Is there a complete gap above band 2 of a square lattice with plane group p4gm?

An atom in the infinite continuum has H = −∇² + V with

V = −2.5 cos x cos y + (sin 3x sin 2y − sin 2x sin 3y).

Lengths are in units of a/2π and energies of (2πħ/a)²/2m, for a square of side a. Reciprocal vectors G = (h, j) have integer entries, and |G|² = h² + j². Bound Δ = min E₃(k) − max E₂(k), over the whole Brillouin zone of the primitive cell.

Bounds are rounded outwards (lower ones down, upper ones up), and squared distances are rounded up. Percentages and bounds on Δ come from the printed numbers, unless marked “before rounding” or “by slope”.

Term by term V ≥ −(2.5×1 + 1×2) = −4.5, and subdividing the cell proves V ≥ v = −2.51. Treated as separate oscillators (uncertified), the wells give Δ ≈ 2.2.

well at (in units of π) | per primitive cell | V | curvatures κ | quanta √(2κ) | lowest level
(0, 0) | 2 | −2.50 | 2.50, 2.50 | 2.24, 2.24 | −0.26
(0.22, 0.78) | 4 | −0.24 | 7.50, 11.6 | 3.87, 4.82 | 4.11

Symmetry and time reversal leave 1/8 of the zone, a triangle with corners Γ = (0, 0), X = (1/2, 0) and M = (1/2, 1/2), where |k|² ≤ 1/2. Plane waves up to a cutoff give upper bounds. On the rest H(k) ≥ d(G) = (|G| − |k|max)² − 2.51. If every d exceeds 1.1, subtracting Σ V|G⟩⟨G|V/(d − 1.1) over them (Schur) gives a lower matrix, whose levels below 1.1 are lower bounds at every k. Where a coarse search puts the edges, the two matrices give:

G² up to | waves | least d | E₂ at Γ | E₃ at M
2 | 9 | (√4 − 0.707)² − 2.51 ≈ −0.8 | ≤ −0.24, no lower bound | ≤ 0.90, no lower bound
5 | 21 | (√8 − 0.707)² − 2.51 ≈ 2.0 | [−0.479, −0.413] | [0.37, 0.69]
13 | 45 | (√16 − 0.707)² − 2.51 ≈ 8.3 | [−0.4354, −0.4253] | [0.619, 0.635]
29 | 97 | (√32 − 0.707)² − 2.51 ≈ 22.0 | [−0.43061, −0.43049] | [0.62840, 0.62865]
53 | 177 | (√58 − 0.707)² − 2.51 ≈ 45.2 | [−0.43057, −0.43056] | [0.62855, 0.62856]

With 177 waves, the symmetry points and corners show that Δ ≤ 0.63 + 0.44 = 1.07:

k | levels for V = 0 | lower bands, roughly | E₂ | E₃
Γ | 0, 1 (×4) | −0.7 | [−0.44, −0.43] | [0.76, 0.77]
X | 1/4 (×2), 5/4 (×4) | −0.6 | [−0.59, −0.58] | [0.98, 0.99]
M | 1/2 (×4) | −0.6 | [−0.57, −0.56] | [0.62, 0.63]

In between, use that H(k) − |k|² is affine in k. Cut the domain into six cells and freeze the two lowest states of each centre. Their top Ritz value is at least E₂ and convex in k, so the corners prove E₂ ≤ −0.42:

corners | top Ritz value there
Γ, (1/8, 0), (1/16, 1/16) | −0.42, −0.43, −0.43
(1/16, 1/16), (1/8, 0), (1/8, 1/8) | −0.43, −0.43, −0.44
(1/8, 0), (1/4, 0), (1/8, 1/8) | −0.43, −0.46, −0.43
(1/8, 1/8), (1/4, 0), (1/4, 1/4) | −0.44, −0.45, −0.48
(1/4, 0), X, (1/4, 1/4) | −0.46, −0.53, −0.45
(1/4, 1/4), X, M | −0.47, −0.49, −0.47

For E₃, cut the domain afresh, and in each cell add to the lower matrix a large multiple of the projector on the centre's two lowest states. That has rank two, so the least eigenvalue μ is still at most E₃. For any point c, μ − |k − c|² is concave in k, so its least value at the corners bounds the whole cell. With rounded entries this gives E₃ ≥ 0.62:

corners | μ there | c | squared distance to c | least difference
Γ, X, (1/4, 1/4) | 0.65, 0.90, 0.66 | (0.12, 0.12) | 0.03, 0.16, 0.04 | 0.62
(1/4, 1/4), X, (1/2, 1/4) | 0.63, 0.95, 0.71 | (1/4, 1/4) | 0, 0.13, 0.07 | 0.63
(1/4, 1/4), (1/2, 1/4), (3/8, 3/8) | 0.68, 0.70, 0.63 | (3/8, 3/8) | 0.04, 0.04, 0 | 0.63
(3/8, 3/8), (1/2, 1/4), (1/2, 3/8) | 0.63, 0.71, 0.64 | (0.4, 0.38) | 0.01, 0.03, 0.02 | 0.62
(3/8, 3/8), (1/2, 3/8), (7/16, 7/16) | 0.64, 0.64, 0.63 | (7/16, 7/16) | 0.01, 0.01, 0 | 0.63
(7/16, 7/16), (1/2, 3/8), M | 0.63, 0.64, 0.62 | M | 0.01, 0.02, 0 | 0.62

Conversely, E₂ ≥ −0.4305674 at Γ and E₃ ≤ 0.6285599 at M, so Δ ≤ 1.0591273. The slack is the distance to that, as a share of its size. Now bisect the worst cell repeatedly, each half keeping its parent's bound if that is better. Here the corner values and distances aren't rounded. For comparison, the last column uses only that √(E + 2.51) has slope at most 1 in k, with at least as many cells.

cells | max E₂ ≤ | min E₃ ≥ | Δ ≥ | slack | time | Δ ≥, by slope
1 + 1 | −0.25 | 0.40 | 0.65 | 39% | 19 ms | −1.16
6 + 6 | −0.422 | 0.622 | 1.044 | 1.4% | 0.1 s | 0.10
24 + 24 | −0.4305666 | 0.6285589 | 1.0591255 | 0.00017% | 0.6 s | 0.65

So 1.0591255 ≤ Δ ≤ 1.0591273, and the gap is complete. Before rounding, the cutoff's uncertainty in the two levels behind the upper bound makes up nearly all of this interval. Discarding the cells whose bounds rule them out puts the maximum within 0.002 of Γ and the minimum within 0.004 of M, up to symmetry, so the gap is indirect. The oscillator estimate is about 2.1 times the gap.

The same proof at other depths gives:

V scaled by | max E₂ | min E₃ | Δ
0.25 | [0.67, 0.68] | [0.62, 0.63] | [−0.06, −0.04]
0.5 | [0.32, 0.33] | [0.68, 0.69] | [0.35, 0.37]
0.75 | [−0.05, −0.04] | [0.68, 0.69] | [0.72, 0.74]
1 | [−0.4305674, −0.4305666] | [0.6285589, 0.6285599] | [1.0591255, 1.0591273]

The gap opens between 0.25 and 0.5 times this depth.